Barta and Temple with polynomials for a quartic potential in a box

(a) A particle in the interval |x| < 1, with ψ = 0 on the boundary, has H = −d²/dx² + V with V = 4x⁴ (ħ²/2m = 1). E₀ is its lowest energy. Enclose E₀.
(b) As in (a), with V = 20x⁴.

Bounds are rounded outwards (lower ones down, upper ones up), the second level without V is rounded down, and energy variances are rounded up. Gaps and percentages come from the rounded numbers as printed.

(a) The ground state has no node, so work among even states. By symmetry all formulas are written for x > 0.

If ψ > 0 inside, Barta's inequality gives E₀ ≥ inf U, where U = Hψ/ψ.

For ψ = (1 − x²)(1 − x²/5) = 1 − 6x²/5 + x⁴/5, Hψ = 12/5 − 12x²/5 + 4x⁴ − 24x⁶/5 + 4x⁸/5, and
  (5 − x²)(U − 12/5) = 12x²/5 + 20x⁴ − 4x⁶ = x⁴(20 − 4x²) + 12x²/5 ≥ 0
so E₀ ≥ 12/5 = 2.4.

For ψ = (1 − x²)(1 − 5x²/16 + x⁴/16) = 1 − 21x²/16 + 3x⁴/8 − x⁶/16, Hψ = 21/8 − 9x²/2 + 47x⁴/8 − 21x⁶/4 + 3x⁸/2 − x¹⁰/4, and
  (16 − 5x² + x⁴)(U − 318/125) = 162/125 − 432x²/25 + 7682x⁴/125 − 20x⁶ + 4x⁸ = 4(x⁴ − 5x²/2 + 3/8)² + (163/5)(x² − 3/20)² + 107x⁴/125 ≥ 0
so E₀ ≥ 318/125 = 2.544.

Without V the second level of this sector is 9π²/4 > 22. As
  V = 4x⁴ ≥ 0
H's second level is E₁ ≥ 22 = ρ. If E₁ ≥ ρ, then (H − E₀)(H − ρ) ≥ 0, so a state of mean energy η < ρ and variance σ² gives Temple's bounds η − σ²/(ρ − η) ≤ E₀ ≤ η.

For ψ = 1 − 5x²/4 + x⁴/4, (H − 3)ψ = −1/2 + 3x²/4 + 13x⁴/4 − 5x⁶ + x⁸. Averaging over the normalized measure, ⟨xⁿ⟩ = 1/(n + 1). Then
  ‖ψ‖² = ⟨1 − 5x²/2 + 33x⁴/16 − 5x⁶/8 + x⁸/16⟩ = 1 − 5/6 + 33/80 − 5/56 + 1/144 = 313/630
  (ψ, (H − 3)ψ) = ⟨−1/2 + 11x²/8 + 35x⁴/16 − 71x⁶/8 + 129x⁸/16 − 5x¹⁰/2 + x¹²/4⟩ = −1/2 + 11/24 + 7/16 − 71/56 + 43/48 − 5/22 + 1/52 = −2213/12012
  ‖(H − 3)ψ‖² = ⟨1/4 − 3x²/4 − 43x⁴/16 + 79x⁶/8 + 33x⁸/16 − 31x¹⁰ + 63x¹²/2 − 10x¹⁴ + x¹⁶⟩ = 1/4 − 1/4 − 43/80 + 79/56 + 11/48 − 31/11 + 63/26 − 2/3 + 1/17 = 33841/340340
so η = 3 + (−2213/12012)/(313/630) = 235359/89518 and σ² = (33841/340340)/(313/630) − (33195/89518)² < 0.0627. Thus E₀ ≥ 235359/89518 − 0.0627/(22 − 235359/89518) > 2.6259.

So 2.6259 ≤ E₀ ≤ 2.6292, a gap of 0.13% of the kinetic energy (2.47). Numerically (uncertified) E₀ ≈ 2.62707. On the same scale the lower bounds 2.4000, 2.5440 and 2.6259 miss it by 9.2%, 3.4% and 0.047%, and the upper by 0.086%.

(b) For ψ = (1 − x²)(1 − x²/5) = 1 − 6x²/5 + x⁴/5, Hψ = 12/5 − 12x²/5 + 20x⁴ − 24x⁶ + 4x⁸, and
  (5 − x²)(U − 12/5) = 12x²/5 + 100x⁴ − 20x⁶ = x⁴(100 − 20x²) + 12x²/5 ≥ 0
so E₀ ≥ 12/5 = 2.4.

For ψ = (1 − x²)(1 − x²/2 + x⁴/6) = 1 − 3x²/2 + 2x⁴/3 − x⁶/6, Hψ = 3 − 8x² + 25x⁴ − 30x⁶ + 40x⁸/3 − 10x¹⁰/3, and
  (6 − 3x² + x⁴)(U − 14/5) = 6/5 − 108x²/5 + 586x⁴/5 − 60x⁶ + 20x⁸ = (x² − 1/10)²[20(x² − 7/5)² + 333/5] + 71/500 + 3x²/25 ≥ 0
so E₀ ≥ 14/5 = 2.8.

As
  V = 20x⁴ ≥ 0
H's second level is E₁ ≥ 22 = ρ.

For ψ = 1 − 3x²/2 + x⁴/2, (H − 3)ψ = −3x²/2 + 37x⁴/2 − 30x⁶ + 10x⁸. Averaging over the normalized measure, ⟨xⁿ⟩ = 1/(n + 1). Then
  ‖ψ‖² = ⟨1 − 3x² + 13x⁴/4 − 3x⁶/2 + x⁸/4⟩ = 1 − 1 + 13/20 − 3/14 + 1/36 = 146/315
  (ψ, (H − 3)ψ) = ⟨−3x²/2 + 83x⁴/4 − 117x⁶/2 + 257x⁸/4 − 30x¹⁰ + 5x¹²⟩ = −1/2 + 83/20 − 117/14 + 257/36 − 30/11 + 5/13 = 4013/45045
  ‖(H − 3)ψ‖² = ⟨9x⁴/4 − 111x⁶/2 + 1729x⁸/4 − 1140x¹⁰ + 1270x¹² − 600x¹⁴ + 100x¹⁶⟩ = 9/20 − 111/14 + 1729/36 − 1140/11 + 1270/13 − 40 + 100/17 = 373313/765765
so η = 3 + (4013/45045)/(146/315) = 66647/20878 and σ² = (373313/765765)/(146/315) − (4013/20878)² < 1.02. Thus E₀ ≥ 66647/20878 − 1.02/(22 − 66647/20878) > 3.1379.

So 3.1379 ≤ E₀ ≤ 3.1923, a gap of 2.1% of the kinetic energy (2.56). Numerically (uncertified) E₀ ≈ 3.18487. On the same scale the lower bounds 2.4000, 2.8000 and 3.1379 miss it by 31%, 15% and 1.8%, and the upper by 0.29%.